Order of two Bloch levels at k = (1/2, 1/2, 0) in a body-centred orthorhombic lattice with space group Iba2

A particle in the infinite continuum has H = −∇² + V, with

V = 1.5 C₁ + C₂ + 0.6 C₃
C₁ = cos x cos y
C₂ = sin 2x sin y sin z
C₃ = sin 2z

The coordinates are the phases bᵢ·r of the conventional cell's reciprocal basis, so ∇² = ∂x² + 1.5∂y² + 2∂z², with energies in units of ħ²b₁²/2m. Reciprocal vectors G = (h, j, l) have integer entries with h + j + l even, and |G|² = h² + 1.5j² + 2l².

At Bloch vector k = (1/2, 1/2, 0), sector A is odd under (x, y, z) → (−x, −y, z). Sector B is even under (−x, −y, z). Bound their lowest levels, E_A and E_B, and Δ = E_B − E_A.

Bounds are rounded outwards (lower ones down, upper ones up), and each term in a sum's upper bound is rounded up. Percentages, and bounds on Δ for this V, come from the printed numbers.

Term by term V ≥ −(1.5×1 + 1×1 + 0.6×1) = −3.1, and subdividing the cell proves V ≥ v = −2.11.

Sector A has symmetrized waves of kinetic energy 0.625, 2.625, 2.625, …, of which nine are needed.

function | kinetic energy t | mean square
f₁ = sin(x/2 + y/2) | 0.625 | 1/2
f₂ = sin(3x/2 − y/2) | 2.625 | 1/2
f₃ = sin(x/2 − 3y/2) | 3.625 | 1/2
f₄ = sin(3x/2 + y/2) sin z | 4.625 | 1/4
f₅ = sin(3x/2 + 3y/2) | 5.625 | 1/2
f₆ = sin(3x/2 − 3y/2) sin z | 7.625 | 1/4
f₇ = sin(5x/2 − y/2) sin z | 8.625 | 1/4
f₈ = sin(x/2 + y/2) sin 2z | 8.625 | 1/4
f₉ = sin(5x/2 + 3y/2) sin z | 11.625 | 1/4

C₁f₁ = −(1/4) f₁ + (1/4) f₂ − (1/4) f₃ + (1/4) f₅
C₂f₁ = (1/4) f₄ − (1/4) f₆ + (1/4) f₇ − (1/4) f₉
C₃f₁ = f₈
Vf₁ = −0.375 f₁ + 0.375 f₂ − 0.375 f₃ + 0.25 f₄ + 0.375 f₅ − 0.25 f₆ + 0.25 f₇ + 0.6 f₈ − 0.25 f₉

So f₁ has energy θ = 0.625 − 0.375 = 0.25, and squared couplings (after normalization) w₂ = 0.375² = 0.140625, w₃ = 0.375² = 0.140625, w₄ = 0.25²/2 = 0.03125, w₅ = 0.375² = 0.140625, w₆ = 0.25²/2 = 0.03125, w₇ = 0.25²/2 = 0.03125, w₈ = 0.6²/2 = 0.18 and w₉ = 0.25²/2 = 0.03125. W = V − v is nonnegative with mean 1.735 in f₁, so Cauchy–Schwarz gives W ≥ |Wf₁⟩⟨Wf₁|/⟨f₁, Wf₁⟩ (Aronszajn). This rank-one term lifts the lowest level of −∇² + v from −1.485 to at least E, for any E between that and the next level, 0.515, at which Σ w/(t + v − E) ≤ 1.735²/(E + 1.485) − 1.735. At E = −0.09 the left side is 0.140625/0.605 + 0.140625/1.605 + 0.03125/2.605 + 0.140625/3.605 + 0.03125/5.605 + 0.21125/6.605 + 0.03125/9.605 ≤ 0.233 + 0.088 + 0.012 + 0.040 + 0.006 + 0.032 + 0.004 = 0.415 and the right is at least 0.422, so E_A ≥ −0.09. V averages 0 in f₂, so f₁ + u f₂ has energy (0.25 + 0.75 u + 2.625 u²)/(1 + u²), and u = −0.15 gives E_A ≤ 0.20.

Sector B starts at t = 0.625, 2.625, 2.625, …, of which nine are needed.

function | t | mean square
g₁ = cos(x/2 + y/2) | 0.625 | 1/2
g₂ = cos(3x/2 − y/2) | 2.625 | 1/2
g₃ = cos(x/2 − 3y/2) | 3.625 | 1/2
g₄ = cos(3x/2 + y/2) sin z | 4.625 | 1/4
g₅ = cos(3x/2 + 3y/2) | 5.625 | 1/2
g₆ = cos(3x/2 − 3y/2) sin z | 7.625 | 1/4
g₇ = cos(5x/2 − y/2) sin z | 8.625 | 1/4
g₈ = cos(x/2 + y/2) sin 2z | 8.625 | 1/4
g₉ = cos(5x/2 + 3y/2) sin z | 11.625 | 1/4

C₁g₁ = (1/4) g₁ + (1/4) g₂ + (1/4) g₃ + (1/4) g₅
C₂g₁ = −(1/4) g₄ + (1/4) g₆ + (1/4) g₇ − (1/4) g₉
C₃g₁ = g₈
Vg₁ = 0.375 g₁ + 0.375 g₂ + 0.375 g₃ − 0.25 g₄ + 0.375 g₅ + 0.25 g₆ + 0.25 g₇ + 0.6 g₈ − 0.25 g₉

Here θ = 0.625 + 0.375 = 1, and w₂ = 0.375² = 0.140625, w₃ = 0.375² = 0.140625, w₄ = 0.25²/2 = 0.03125, w₅ = 0.375² = 0.140625, w₆ = 0.25²/2 = 0.03125, w₇ = 0.25²/2 = 0.03125, w₈ = 0.6²/2 = 0.18 and w₉ = 0.25²/2 = 0.03125. Now W has mean 2.485, and E = 0.31 lies between −1.485 and 0.515. The sum is 0.140625/0.205 + 0.140625/1.205 + 0.03125/2.205 + 0.140625/3.205 + 0.03125/5.205 + 0.21125/6.205 + 0.03125/9.205 ≤ 0.686 + 0.117 + 0.015 + 0.044 + 0.007 + 0.035 + 0.004 = 0.908, against 2.485²/1.795 − 2.485 ≥ 0.955, so E_B ≥ 0.31. V averages 0 in g₂, so g₁ + u g₂ has energy (1 + 0.75 u + 2.625 u²)/(1 + u²), and u = −0.22 gives E_B ≤ 0.92.

So far 0.11 ≤ Δ ≤ 1.01, which already puts A lower. Now let P project on a sector's n functions of least kinetic energy, listed above or not. Ritz's upper bound ignores the rest. Schur's lower bound keeps the couplings to them, but lowers V to −2.11 among them. Aronszajn's lowers W = V + 2.11 ≥ 0 to WP(PWP)⁻¹PW, and also bounds the second level, which Temple's inequality needs.

sector | n | Ritz (upper) | Schur | Aronszajn | Temple | (upper − best lower)/splitting | time
A | 1 | 0.25 | −0.15 | −0.09 | −2.50 | 46% | 5 ms
A | 4 | 0.20 | −0.03 | 0.00 | −0.25 | 27% | 6 ms
A | 10 | 0.110 | 0.066 | 0.067 | −0.063 | 5.8% | 6 ms
A | 28 | 0.07533 | 0.07474 | 0.07475 | 0.07057 | 0.079% | 10 ms
A | 63 | 0.074859 | 0.074811 | 0.074812 | 0.074202 | 0.0064% | 20 ms
A | 153 | 0.07481506 | 0.07481500 | 0.07481500 | 0.07481388 | 8.2×10⁻⁶% | 72 ms
B | 1 | 1.00 | 0.25 | 0.31 | no bound | 94% | 6 ms
B | 4 | 0.92 | 0.69 | 0.71 | 0.06 | 29% | 6 ms
B | 10 | 0.849 | 0.795 | 0.797 | 0.637 | 7.1% | 7 ms
B | 28 | 0.81107 | 0.81033 | 0.81035 | 0.80472 | 0.098% | 10 ms
B | 63 | 0.810495 | 0.810436 | 0.810436 | 0.809611 | 0.0080% | 21 ms
B | 153 | 0.81044133 | 0.81044125 | 0.81044125 | 0.81043959 | 1.1×10⁻⁵% | 64 ms

Hence 0.73562619 ≤ Δ ≤ 0.73562633, and A is lower. Among all the levels at this k (uncertified), E_A is band 1 and E_B is band 2.

First-order perturbation theory gives Δ = 0.75. Second order gives 0.25 − 0.140625/2 − 0.140625/3 − 0.03125/4 − 0.140625/5 − 0.03125/7 − 0.21125/8 − 0.03125/11 ≈ 0.06316 for A, which is provably too low, by about 1.6% of |Δ|. For B it gives 1 − 0.140625/2 − 0.140625/3 − 0.03125/4 − 0.140625/5 − 0.03125/7 − 0.21125/8 − 0.03125/11 ≈ 0.81316, which is provably too high, by about 0.37% of |Δ|.

With λV in place of V, second order predicts Δ ≈ 0.75 λ.

λ | predicted | certified Δ
−1 | −0.750 | [−0.736, −0.735]
0.25 | 0.188 | [0.187, 0.188]
0.5 | 0.375 | [0.373, 0.374]
1 | 0.750 | [0.735, 0.736]
2 | 1.50 | [1.39, 1.40]
4 | 3.00 | [2.35, 2.36]